Casimir bounds for a Heisenberg magnet on a graph of twelve sites and 17 bonds

Site i has spin sᵢ and spin vector Sᵢ (ħ = 1). Enclose the lowest eigenvalue E₀ of
  (a) H = 2S₁·S₂ + S₂·S₃ + S₂·S₄ + 2S₃·S₅ + 2S₄·S₅ + S₄·S₆ + S₄·S₇ + 2S₅·S₆ + S₅·S₈ + 2S₆·S₉ + 2S₇·S₈ + 2S₇·S₉ + 2S₇·S₁₀ + S₈·S₉ + S₈·S₁₁ + S₁₀·S₁₁ + 2S₁₁·S₁₂, with spin 3/2 on sites 1, 5, 6, 7, 9 and 12; 1/2 on sites 2, 3, 4, 8, 10 and 11
  (b) H = S₁·S₂ + S₂·S₃ + S₂·S₄ + S₃·S₅ + S₄·S₅ + S₄·S₆ + S₄·S₇ + S₅·S₆ + S₅·S₈ + S₆·S₉ + S₇·S₈ + S₇·S₉ + S₇·S₁₀ + S₈·S₉ + S₈·S₁₁ + S₁₀·S₁₁ + S₁₁·S₁₂, with all spins 3/2

(a) Giving each term its own lowest eigenvalue, E₀ ≥ −91/2. Larger blocks can do better, and the addition of angular momenta solves some of them.

If the spins of two groups of sites add up to p ≥ q, the scalar product of their spin vectors is at least −q(p + 1). Allowing stars (a site with some of its neighbours), write H as the sum of the left sides in
  S₁·S₂ ≥ −(1/2)·(5/2) = −5/4
  S₁₁·S₁₂ ≥ −5/4
  S₂·(S₁ + S₃ + S₄) ≥ −(1/2)·(7/2) = −7/4
  S₅·(S₃ + S₄) ≥ −1·(5/2) = −5/2
  S₅·(S₃ + S₄ + S₆ + S₈) ≥ −(3/2)·4 = −6
  S₆·(S₄ + S₅ + S₉) ≥ −(3/2)·(9/2) = −27/4
  S₇·(S₈ + S₁₀) ≥ −5/2
  S₇·(S₄ + S₈ + S₉ + S₁₀) ≥ −6
  S₉·(S₆ + S₇ + S₈) ≥ −27/4
  S₁₁·(S₈ + S₁₀ + S₁₂) ≥ −7/4
The shared terms add up: 1 + 1 = 2 for S₁·S₂, S₁₁·S₁₂, S₃·S₅, S₄·S₅, S₅·S₆, S₆·S₉, S₇·S₈, S₇·S₁₀, S₇·S₉. So E₀ ≥ −73/2 = −36.5.

Over all pairs of a group with total spin S, Σ Sᵢ·Sⱼ = [S(S+1) − Σ sᵢ(sᵢ+1)]/2. Allowing fully connected groups, write H as the sum of the left sides in
  2S₁·S₂ ≥ −2·(1/2)·(5/2) = −5/2
  S₃·S₅ ≥ −5/4
  S₇·S₁₀ ≥ −5/4
  2S₁₁·S₁₂ ≥ −5/2
  S₃·(S₂ + S₅) ≥ −(1/2)·3 = −3/2
  S₄·(S₂ + S₅ + S₇) ≥ −(1/2)·(9/2) = −9/4
  S₆·(S₅ + S₉) ≥ −6
  S₈·(S₅ + S₇ + S₁₁) ≥ −9/4
  S₉·(S₆ + S₇) ≥ −6
  S₁₀·(S₇ + S₁₁) ≥ −3/2
  S₄·S₅ + S₄·S₆ + S₅·S₆ ≥ (3/4 − 3/4 − 2·(15/4))/2 = −15/4
  S₇·S₈ + S₇·S₉ + S₈·S₉ ≥ (3/4 − 2·(15/4) − 3/4)/2 = −15/4
Here 1 + 1 = 2 for S₃·S₅, S₇·S₁₀, S₄·S₅, S₅·S₆, S₆·S₉, S₇·S₈, S₇·S₉. So E₀ ≥ −69/2 = −34.5. Allowing bipartite blocks (two groups with every bond between them) gains nothing.

For an upper bound, take the state with
  S₁ and S₂ coupled to spin 1 up, with scalar product −5/4 and ⟨S₁ᶻ⟩ = 5/4, ⟨S₂ᶻ⟩ = −1/4
  S₁₂ and S₁₁ coupled to spin 1 down, with scalar product −5/4 and ⟨S₁₁ᶻ⟩ = 1/4, ⟨S₁₂ᶻ⟩ = −5/4
  S₃ + S₄ + S₆ (spin 5/2) and S₅ coupled to spin 1 up, with scalar product −21/4 and ⟨S₃ᶻ⟩ = ⟨S₄ᶻ⟩ = 7/20, ⟨S₅ᶻ⟩ = −3/4, ⟨S₆ᶻ⟩ = 21/20
  S₈ + S₉ + S₁₀ (spin 5/2) and S₇ coupled to spin 1 down, with scalar product −21/4 and ⟨S₇ᶻ⟩ = 3/4, ⟨S₈ᶻ⟩ = ⟨S₁₀ᶻ⟩ = −7/20, ⟨S₉ᶻ⟩ = −21/20
In a group of sites at its largest spin p, Sᵢ acts as sᵢ/p times the group's spin, and an inner bond gives sᵢsⱼ. The moments follow from a rule: if spins p and q are coupled to total spin S with Sᶻ = S, the first has the mean z component [S(S+1) + p(p+1) − q(q+1)]/(2S + 2). A bond between separate factors of the state gives ⟨Sᵢᶻ⟩⟨Sⱼᶻ⟩. This gives ⟨H⟩ = 2·(−5/4) + (−1/4)·(7/20) + (−1/4)·(7/20) + 2·(−21/20) + 2·(−21/20) + 3/4 + (7/20)·(3/4) + 2·(−63/20) + (−3/4)·(−7/20) + 2·(21/20)·(−21/20) + 2·(−21/20) + 2·(−63/20) + 2·(−21/20) + 3/4 + (−7/20)·(1/4) + (−7/20)·(1/4) + 2·(−5/4) = −26.53.

Hence −34.5 ≤ E₀ ≤ −26.53, a gap of 30% of the trial energy's depth below the spectrum's mean (at 0).

(b) Term by term, E₀ ≥ −255/4.

Allowing stars, write H as the sum of the left sides in
  (1/2)S₁·S₂ ≥ −(1/2)·(3/2)·(5/2) = −15/8
  (1/2)S₇·S₁₀ ≥ −15/8
  (1/2)S₂·(S₁ + S₃ + S₄) ≥ −(1/2)·(3/2)·(11/2) = −33/8
  (1/2)S₃·(S₂ + S₅) ≥ −(1/2)·(3/2)·4 = −3
  (1/2)S₄·(S₂ + S₅ + S₆ + S₇) ≥ −(1/2)·(3/2)·7 = −21/4
  (1/2)S₅·(S₃ + S₄ + S₆ + S₈) ≥ −21/4
  (1/2)S₆·(S₄ + S₅ + S₉) ≥ −33/8
  (1/2)S₇·(S₄ + S₈ + S₉ + S₁₀) ≥ −21/4
  (1/2)S₈·(S₅ + S₇ + S₉ + S₁₁) ≥ −21/4
  (1/2)S₉·(S₆ + S₇ + S₈) ≥ −33/8
  (1/2)S₁₁·(S₁₀ + S₁₂) ≥ −3
  (1/2)S₁₁·(S₈ + S₁₀ + S₁₂) ≥ −33/8
Here 1/2 + 1/2 = 1 for S₁·S₂, S₇·S₁₀, S₂·S₃, S₂·S₄, S₃·S₅, S₄·S₅, S₄·S₆, S₄·S₇, S₅·S₆, S₅·S₈, S₆·S₉, S₇·S₈, S₇·S₉, S₈·S₉, S₈·S₁₁, S₁₀·S₁₁, S₁₁·S₁₂. So E₀ ≥ −189/4 = −47.25.

Allowing fully connected groups, write H as the sum of the left sides in
  S₆·S₉ ≥ −(3/2)·(5/2) = −15/4
  S₂·(S₁ + S₃ + S₄) ≥ −(3/2)·(11/2) = −33/4
  S₅·(S₃ + S₈) ≥ −6
  S₇·(S₄ + S₁₀) ≥ −6
  S₁₁·(S₈ + S₁₀ + S₁₂) ≥ −33/4
  S₄·S₅ + S₄·S₆ + S₅·S₆ ≥ (3/4 − 3·(15/4))/2 = −21/4
  S₇·S₈ + S₇·S₉ + S₈·S₉ ≥ −21/4
So E₀ ≥ −171/4 = −42.75. Allowing bipartite blocks gains nothing.

For an upper bound, take the state with
  S₂ + S₅ (spin 3) and S₁ + S₃ + S₄ (spin 9/2) coupled to spin 3/2 up, with scalar product −33/2 and ⟨S₁ᶻ⟩ = ⟨S₃ᶻ⟩ = ⟨S₄ᶻ⟩ = 11/10, ⟨S₂ᶻ⟩ = ⟨S₅ᶻ⟩ = −9/10
  S₈ + S₁₀ + S₁₂ (spin 9/2) and S₇ + S₁₁ (spin 3) coupled to spin 3/2 up, with scalar product −33/2 and ⟨S₇ᶻ⟩ = ⟨S₁₁ᶻ⟩ = −9/10, ⟨S₈ᶻ⟩ = ⟨S₁₀ᶻ⟩ = ⟨S₁₂ᶻ⟩ = 11/10
  the singlet S₆·S₉ = −15/4
This gives ⟨H⟩ = −11/4 − 11/4 − 11/4 − 11/4 − 11/4 + (11/10)·(−9/10) + (−9/10)·(11/10) − 15/4 − 11/4 − 11/4 − 11/4 − 11/4 − 11/4 = −33.23.

Hence −42.75 ≤ E₀ ≤ −33.23, a gap of 29% of the trial energy's depth below the spectrum's mean (at 0).